Random isotopes in a harmonic square–octagon lattice: the zero-point energy

Atoms of mass 1 on the infinite square–octagon lattice (the 4.8.8 tiling, whose squares are joined by link bonds) have one displacement x each. A site has 2 square bonds and 1 link bond. A bond costs ½K(x_i − x_j)², with K = 2 (square) and 1 (link). Independently, with probability 1/2, each atom has its mass multiplied by 2.
Bound the quantum ground-state energy per atom, e, with ħ = 1.

Bounds and ranges, including those in percent, are rounded outwards (lower ends down, upper ends up). Gaps and other percentages come from the printed bounds.

Let ξ = 1 or 1/2 be the factor on an atom's inverse mass, so that ξ_k = ⟨ξᵏ⟩ = 3/4, 5/8, 9/16, 17/32, 33/64. With D the force-constant matrix in mass-weighted coordinates, e = ½ tr √D per atom. This is 1.04461 to 1.04467 if every ξ = 1, and 0.73865 to 0.73870 if every ξ = 1/2. It is jointly concave in the ξ's and, as a trace norm, jointly convex in their square roots. By Jensen's inequality, the uniform crystal with ξ = 3/4 gives e ≤ 0.9048, and that with ξ = 0.7285 ≤ ⟨√ξ⟩² gives e ≥ 0.8916. The latter is also the energy of two pure domains, up to rounding.

At most μ₀ = 1 mode per atom can have ω > 0. The moments μ_k = tr Dᵏ per atom are sums over closed walks on the atoms. Staying has the weight 5/m, and stepping along a bond −K/m. Using one atom j times brings a factor ξ_j:
μ₁ = 5ξ₁ = 15/4
μ₂ = 25ξ₂ + 9ξ₁² = 331/16
μ₃ = 125ξ₃ + 135ξ₁ξ₂ = 4275/32
μ₄ = 625ξ₄ + 900ξ₁ξ₃ + 483ξ₂² + 96ξ₁²ξ₂ + 32ξ₁⁴ = 60433/64
μ₅ = 3125ξ₅ + 5625ξ₁ξ₄ + 6450ξ₂ξ₃ + 1200ξ₁²ξ₃ + 1200ξ₁ξ₂² + 800ξ₁³ξ₂ = 903975/128

Now 2e sums ω over the modes, and μ_k sums ω²ᵏ. By Hölder's inequality, e ≤ ½√(μ₀μ₁) ≤ 0.9683 and e ≥ ½√(μ₁³/μ₂) ≥ 0.7982. Polynomials that are nonnegative for ω ≥ 0 and have no odd power beyond ω, summed over the modes, do better:
(ω − 1.5)²(ω − 2.5)²(ω² + 8ω + 19.75) = ω⁶ − 20.75ω⁴ + 238.1875ω² − 480ω + 277.734375 ≥ 0, so 960e ≤ 277.734375μ₀ + 238.1875μ₁ − 20.75μ₂ + μ₃, or e ≤ 0.9118.
ω(ω − 2)²(ω − 2.5)²(404ω³ + 3636ω² + 11821ω + 14580) = 404ω⁸ − 8682ω⁶ + 72845.25ω⁴ − 360575ω² + 364500ω ≥ 0, so 729000e ≥ 360575μ₁ − 72845.25μ₂ + 8682μ₃ − 404μ₄, or e ≥ 0.8553.

Such polynomials with n double roots need the moments up to μ_2n, and the best roots are Gauss nodes. The moments are exact, from an expansion in the fluctuations of ξ with the listed number of terms.
n | μ_2n/μ_(2n−1) | terms | e ≥ | e ≤ | gap/upper bound | seconds from n − 1 to n
2 | 7.07 | 119 | 0.861 | 0.910 | 5.4% | 0.002
3 | 7.76 | 503 | 0.8761 | 0.8983 | 2.5% | 0.003
4 | 8.12 | 2009 | 0.8845 | 0.8952 | 1.2% | 0.007
5 | 8.34 | 7647 | 0.8886 | 0.8943 | 0.64% | 0.02
6 | 8.49 | 28675 | 0.8900 | 0.8938 | 0.43% | 0.07
8 | 8.70 | 387062 | 0.89146 | 0.89320 | 0.19% | 1
9 | 8.78 | 1401095 | 0.89185 | 0.89311 | 0.14% | 5
In all, 0.89185 ≤ e ≤ 0.89311.

The random mixture lies 0.01% to 0.17% above two pure domains, so zero-point motion strictly favours demixing. At other probabilities, with n = 8 or the domains for the lower bound:
probability | μ₁ | μ₂ | e ≥ | e ≤ | excess over domains
0.1 | 4.75 | 31.2475 | 1.01401 (domains) | 1.01481 | at most 0.079%
0.25 | 4.375 | 27.203125 | 0.96812 (domains) | 0.96940 | at most 0.14%
0.75 | 3.125 | 14.453125 | 0.81514 (domains) | 0.81642 | at most 0.16%
0.9 | 2.75 | 10.8475 | 0.76924 (domains) | 0.77005 | at most 0.11%